A sum of squares for free fermions on an infinite decorated chain of four sites per cell

The c are fermion operators, and n = c†c. The number of particles is free. H is the sum of h over all shifts of the site numbers by multiples of 4. Enclose the ground-state energy per cell, e₀, for
  h = −2n₁ − 2n₂ − n₃ − n₄ − (3c†₁c₃ + 2c†₁c₄ + 2c†₂c₄ + c†₃c₈ + c†₄c₇ + h.c.)

Bounds are rounded outwards (lower ones down, upper ones up). Percentages come from the rounded numbers as printed.

The aim is to write the energy as a constant plus squares A†A, whose means cannot be negative. H is unchanged by complex conjugation and shifts. Average the ground state over the group that these generate, and write ≃ between operators that then have equal means. Then h ≃ −2n₁ − 2n₂ − n₃ − n₄ − 6c†₁c₃ − 4c†₁c₄ − 4c†₂c₄ − 2c†₃c₈ − 2c†₄c₇. Take
  A₁ = 5c₁ + c₂ − 6c₃ − 4c₄
    A₁†A₁ = 25n₁ + n₂ + 36n₃ + 16n₄ + (5c†₁c₂ − 30c†₁c₃ − 20c†₁c₄ − 6c†₂c₃ − 4c†₂c₄ + 24c†₃c₄ + h.c.) ≃ 25n₁ + n₂ + 36n₃ + 16n₄ + 10c†₁c₂ − 60c†₁c₃ − 40c†₁c₄ − 12c†₂c₃ − 8c†₂c₄ + 48c†₃c₄
  A₂ = 4c₃ + 3c₅ + 4c₆ − 6c₈ + 4c₁₁
    A₂†A₂ = 16n₃ + 9n₅ + 16n₆ + 36n₈ + 16n₁₁ + (12c†₃c₅ + 16c†₃c₆ − 24c†₃c₈ + 16c†₃c₁₁ + 12c†₅c₆ − 18c†₅c₈ + 12c†₅c₁₁ − 24c†₆c₈ + 16c†₆c₁₁ − 24c†₈c₁₁ + h.c.) ≃ 9n₁ + 16n₂ + 32n₃ + 36n₄ + 24c†₁c₂ − 36c†₁c₄ + 24c†₁c₇ − 48c†₂c₄ + 32c†₂c₇ + 24c†₃c₅ + 32c†₃c₆ − 48c†₃c₈ + 32c†₃c₁₁ − 48c†₄c₇
  A₃ = 7c†₁ + 6c†₃ + 2c†₄
    A₃†A₃ = 89 − 49n₁ − 36n₃ − 4n₄ − (42c†₁c₃ + 14c†₁c₄ + 12c†₃c₄ + h.c.) ≃ 89 − 49n₁ − 36n₃ − 4n₄ − 84c†₁c₃ − 28c†₁c₄ − 24c†₃c₄
  A₄ = 4c†₁ − 2c†₂ + 3c†₃
    A₄†A₄ = 29 − 16n₁ − 4n₂ − 9n₃ + (8c†₁c₂ − 12c†₁c₃ + 6c†₂c₃ + h.c.) ≃ 29 − 16n₁ − 4n₂ − 9n₃ + 16c†₁c₂ − 24c†₁c₃ + 12c†₂c₃
  A₅ = 2c†₃ + 2c†₅ + 5c†₆ + 6c†₈ + 2c†₁₁
    A₅†A₅ = 73 − 4n₃ − 4n₅ − 25n₆ − 36n₈ − 4n₁₁ − (4c†₃c₅ + 10c†₃c₆ + 12c†₃c₈ + 4c†₃c₁₁ + 10c†₅c₆ + 12c†₅c₈ + 4c†₅c₁₁ + 30c†₆c₈ + 10c†₆c₁₁ + 12c†₈c₁₁ + h.c.) ≃ 73 − 4n₁ − 25n₂ − 8n₃ − 36n₄ − 20c†₁c₂ − 24c†₁c₄ − 8c†₁c₇ − 60c†₂c₄ − 20c†₂c₇ − 8c†₃c₅ − 20c†₃c₆ − 24c†₃c₈ − 8c†₃c₁₁ − 24c†₄c₇
  A₆ = 2c†₃ − 7c†₆ + 2c†₁₁
    A₆†A₆ = 57 − 4n₃ − 49n₆ − 4n₁₁ + (14c†₃c₆ − 4c†₃c₁₁ + 14c†₆c₁₁ + h.c.) ≃ 57 − 49n₂ − 8n₃ + 28c†₂c₇ + 28c†₃c₆ − 8c†₃c₁₁
Let W = 4A₁†A₁ + 3A₂†A₂ + 8A₃†A₃ + 4A₄†A₄ + 9A₅†A₅ + 3A₆†A₆, and compare it with the energy term by term:
operator | coefficient in W | in 180h
c†₁c₃ | 4·(−60) + 8·(−84) + 4·(−24) = −1008 | −1080
c†₁c₄ | 4·(−40) + 3·(−36) + 8·(−28) + 9·(−24) = −708 | −720
c†₂c₄ | 4·(−8) + 3·(−48) + 9·(−60) = −716 | −720
c†₃c₈ | 3·(−48) + 9·(−24) = −360 | −360
c†₄c₇ | 3·(−48) + 9·(−24) = −360 | −360
n₁ | 4·25 + 3·9 + 8·(−49) + 4·(−16) + 9·(−4) = −365 | −360
n₂ | 4 + 3·16 + 4·(−4) + 9·(−25) + 3·(−49) = −336 | −360
n₃ | 4·36 + 3·32 + 8·(−36) + 4·(−9) + 9·(−8) + 3·(−8) = −180 | −180
n₄ | 4·16 + 3·36 + 8·(−4) + 9·(−36) = −184 | −180
c†₁c₂ | 4·10 + 3·24 + 4·16 + 9·(−20) = −4 | 0
c†₂c₃ | 4·(−12) + 4·12 = 0 | 0
c†₃c₄ | 4·48 + 8·(−24) = 0 | 0
c†₃c₅ | 3·24 + 9·(−8) = 0 | 0
c†₃c₆ | 3·32 + 9·(−20) + 3·28 = 0 | 0
c†₃c₁₁ | 3·32 + 9·(−8) + 3·(−8) = 0 | 0
c†₁c₇ | 3·24 + 9·(−8) = 0 | 0
c†₂c₇ | 3·32 + 9·(−20) + 3·28 = 0 | 0
1 | 8·89 + 4·29 + 9·73 + 3·57 = 1656 | 0
So 180h ≃ W − 1656 + 5n₁ − 24n₂ + 4n₄ + 4c†₁c₂ − 72c†₁c₃ − 12c†₁c₄ − 4c†₂c₄. As ⟨W⟩ ≥ 0 and products of n's have means in [0, 1] and the other terms in [−½, ½], e₀ ≥ (−1656 − 24 − 2 − 36 − 6 − 2)/180 = −863/90 ≥ −9.5889.

For an upper bound, take the state (unnormalized; a ket lists its sites' occupations, and its own creation operators stand in the order of those sites), repeated every four sites:
  6|1100⟩ − |1010⟩ + 4|1001⟩ − 5|0110⟩ − 2|0101⟩ + 4|0011⟩ on sites 1, 2, 3 and 4, with ⟨c†₁c₃⟩ = 23/49, ⟨c†₁c₄⟩ = 8/49, ⟨c†₂c₄⟩ = 22/49, ⟨n₁⟩ = 53/98, ⟨n₂⟩ = 65/98, ⟨n₃⟩ = 3/7, ⟨n₄⟩ = 18/49
The blocks are created one after another. Between two of them, hopping has mean 0, and densities are independent. This gives −6·(23/49) − 4·(8/49) − 4·(22/49) = −258/49 from the hopping and −2·(53/98) − 2·(65/98) − 3/7 − 18/49 = −157/49 from the site terms. So ⟨h⟩ = −415/49 ≤ −8.4693.

Hence −9.5889 ≤ e₀ ≤ −8.4693, a gap of 21% of the energy that the trial state gains by hopping (5.265). A ring of 12 sites gives −8.965 (uncertified).